Boundary terms in a cluster bound for the Kondo lattice model on the zigzag ladder at n = 1

Spin-½ electrons move on an infinite one-dimensional lattice. Each site i also has a localized spin ½, labelled i′. The bonds are of two types:
  α (first neighbours): j–(j+1)
  β (second neighbours): j–(j+2)
Each site has four bonds.

  H = −Σ_bonds t T_ij + Σ_sites J_K S_i·S_i′,

with T_ij = Σ_σ (c†_iσ c_jσ + h.c.), n_i = n_i↑ + n_i↓ and S_i the spin at i. Here t = 1 and J_K = 1.5. There is n = 1 electron per site, and e is the ground-state energy per site.

Take 4 consecutive sites, numbered 1 to 4. Which equalities between the means of equivalent operators raise its lower bound on e most, once the weights of H's own terms are optimized?

Bounds are rounded outwards (lower ones down, upper ones up). Gaps and percentages come from the printed numbers.

Averaging a ground state over the lattice's symmetries keeps its energy and gives equivalent terms equal means. So if a cluster operator h has the same total coefficient, for each type of term, as one cell of H − μ Σ n_i, then e − μ = ⟨h⟩, which is at least the lowest level λ of h over all sectors of particle number and Sᶻ. Each bound has its own best μ, and a cluster's means refer to a mixture of the lowest states of h with the right density. The cluster has the bonds α 12 23 34, β 13 24. Equal weights give
  h = −(1/3)(T_12 + T_23 + T_34) − 0.5(T_13 + T_24) + 0.375(S_1·S_1′ + S_2·S_2′ + S_3·S_3′ + S_4·S_4′) − μ[0.25(n_1 + n_2 + n_3 + n_4)],
and e ≥ −2.3363 at μ ≈ 0.00. The largest sector has 346 states. Some of the means that should agree are (uncertified)
  S_1·S_1′ −0.297, S_2·S_2′ −0.264;
  T_12 0.295, T_23 0.649;
  n_1 1.104, n_2 0.896.
The optimized weights, at μ = 0, round to
  h = −0.72(T_12 + T_34)/2 − 0.28 T_23 − (T_13 + T_24)/2 + 0.44(S_1·S_1′ + S_4·S_4′)/2 + 1.06(S_2·S_2′ + S_3·S_3′)/2 + 0.07(n_1 + n_4)/2 − 0.07(n_2 + n_3)/2.
With 0, 1, 2, … electrons the lowest levels are about 0.00, −1.22, −2.12, −2.26, −2.315, −2.11, −1.68, −0.92, 0.00. The proved minimum gives e ≥ −2.3151.

Upper bounds come from trial states. Uncorrelated sites, filled at random so as to minimize just the on-site terms, have energy −1.125. A Fermi sea among frozen local spins (hardly any net spin) gives e ≤ −1.6495. Matrix-product states of bond dimension 16, 40 and 100 give e ≤ −1.7937, −1.8498 and −1.8700. A gap is the distance from a lower bound to −1.8700, relative to the energy −1.125 + 1.8700 = 0.7450 gained over the uncorrelated sites.

If operators F and G are equivalent in the lattice, a multiple of F − G may be added to h, and the best one forces ⟨F⟩ = ⟨G⟩. Below, operators are averaged over the permutations generated by (1 4)(2 3). We write d_i = n_i↑ n_i↓ and S_ij = ½ c†_i σ c_j + h.c. (σ being the Pauli matrices). For the five types of operator whose means disagree most, among simple ones on up to three orbitals, imposing just the most violated relation gives
  S_2′·S_23 − S_1′·S_12, with mean 0.312: e ≥ −2.2526;
  n_2 S_2′·S_3′ − n_2 S_1′·S_2′, with mean 0.294: e ≥ −2.3035;
  n_1 S_2′·S_3′ − n_2 S_3′·S_4′, with mean 0.270: e ≥ −2.3066;
  S_2′·S_3′ − S_1′·S_2′, with mean 0.266: e ≥ −2.3062;
  n_1 S_1′·S_2 − n_2 S_2′·S_3, with mean 0.172: e ≥ −2.2879.
Each step below makes such trials and keeps the best, reoptimizing all coefficients.
step | F | G | ⟨F⟩, ⟨G⟩ before | both after | lower bound | its rise as a share of the starting gap
1 | S_2′·S_23 | S_1′·S_12 | 0.256, −0.056 | 0.163 | −2.2526 | 14%
2 | S_1′·S_12 | S_2′·S_12 | 0.163, 0.026 | 0.148 | −2.2407 | 2.7%
3 | d_1 S_1′·S_2′ | d_2 S_2′·S_3′ | 0.020, −0.018 | 0.004 | −2.2363 | 1.0%
4 | n_2 S_3·S_4′ | n_1 S_2·S_3′ | 0.027, −0.030 | −0.003 | −2.2313 | 1.1%
5 | n_1 T_23 | n_2 T_34 | 0.167, 0.139 | 0.144 | −2.2304 | 0.2%
6 | n_2 S_1·S_2′ | n_1 S_1′·S_2 | −0.008, −0.020 | −0.016 | −2.2299 | 0.1%
7 | n_2 S_3′·S_4′ | n_1 S_2′·S_3′ | −0.008, −0.027 | −0.017 | −2.2292 | 0.2%
8 | n_2 S_2′·S_4 | n_1 S_1′·S_3 | 0.132, 0.122 | 0.127 | −2.2280 | 0.3%
9 | S_1·S_2 | S_2·S_3 | 0.001, −0.005 | −0.002 | −2.2278 | 0.04%

At step 2 the largest mismatch, 0.187 between n_2 S_3′·S_4′ and n_1 S_2′·S_3′, would have gained 0.0032, against 0.0119 for the one kept.

Optimizing the weights of H's terms imposes 3 relations and gives −2.3151. Whole families (on any orbitals, primed or not), with P_ij = c†_i↑ c†_i↓ c_j↓ c_j↑ + h.c., X_ij = Σ_σ (c†_iσ c_jσ + h.c.) n_i,−σ, Y_ij = Σ_σ (c†_iσ c_jσ + h.c.)(n_i,−σ − n_j,−σ)² and R_kij = c†_k↑ c†_k↓ (c_i↓ c_j↑ + c_j↓ c_i↑) + h.c., add to that:
family | more relations | lower bound | share of that gap closed
+ S_k·S_ij | 5 | −2.2389 | 17%
+ d_k S_i·S_j | 14 | −2.2676 | 11%
+ n_k S_i·S_j | 14 | −2.2690 | 10%
+ X_ij | 3 | −2.2821 | 7.4%
+ S_i·S_j | 5 | −2.2888 | 5.9%
+ d_k T_ij | 1 | −2.2954 | 4.4%
+ P_ij | 1 | −2.2955 | 4.4%
+ n_i d_j | 3 | −2.3057 | 2.1%
+ d_i d_j | 1 | −2.3099 | 1.2%
+ Y_ij | 1 | −2.3109 | 0.9%
+ R_kij | 1 | −2.3126 | 0.6%
+ n_i n_j | 1 | −2.3147 | 0.1%
+ n_k T_ij | 1 | −2.3147 | 0.1%
+ the families on up to two orbitals together | 16 | −2.2548 | 14%
+ the families on up to three orbitals together | 52 | −2.2261 | 20%
The first eight families' largest mismatches at the optimized weights are S_2′·S_23 0.256 against S_1′·S_12 −0.056; d_2 S_2′·S_3′ 0.028 against d_2 S_1′·S_2′ −0.038; n_2 S_2′·S_3′ 0.128 against n_2 S_1′·S_2′ −0.166; X_23 0.305 against X_12 0.165; S_2′·S_3′ 0.112 against S_1′·S_2′ −0.154; d_1 T_23 0.027 against d_2 T_34 −0.026; P_12 0.023 against P_23 −0.012; n_1 d_3 0.057 against n_2 d_4 0.031.
The family d_i, with one relation, gains next to nothing alone and has no row. The last row took 6 s from a warm start, and the nine chosen relations reach 98% of its gain over their starting point.

The gap 0.3561 of the best bound splits among the terms of H by the difference of their uncertified means:
term | coefficient per site | mean in the bound | in the best trial state | part of the gap
S_i·S_i′ | 1.5 | −0.33184 | −0.42880 | −0.145
T_ij on α bonds | −1 | 0.17884 | 0.57938 | −0.401
T_ij on β bonds | −1 | 1.54944 | 0.64751 | 0.902

Result: −2.2261 ≤ e ≤ −1.8700, a gap of 48%. The lower bound comes from adding the families on up to three orbitals together, by a separate certificate that is not shown. The best mean-field energy found, −1.6495, is too high by 0.2205 to 0.5766.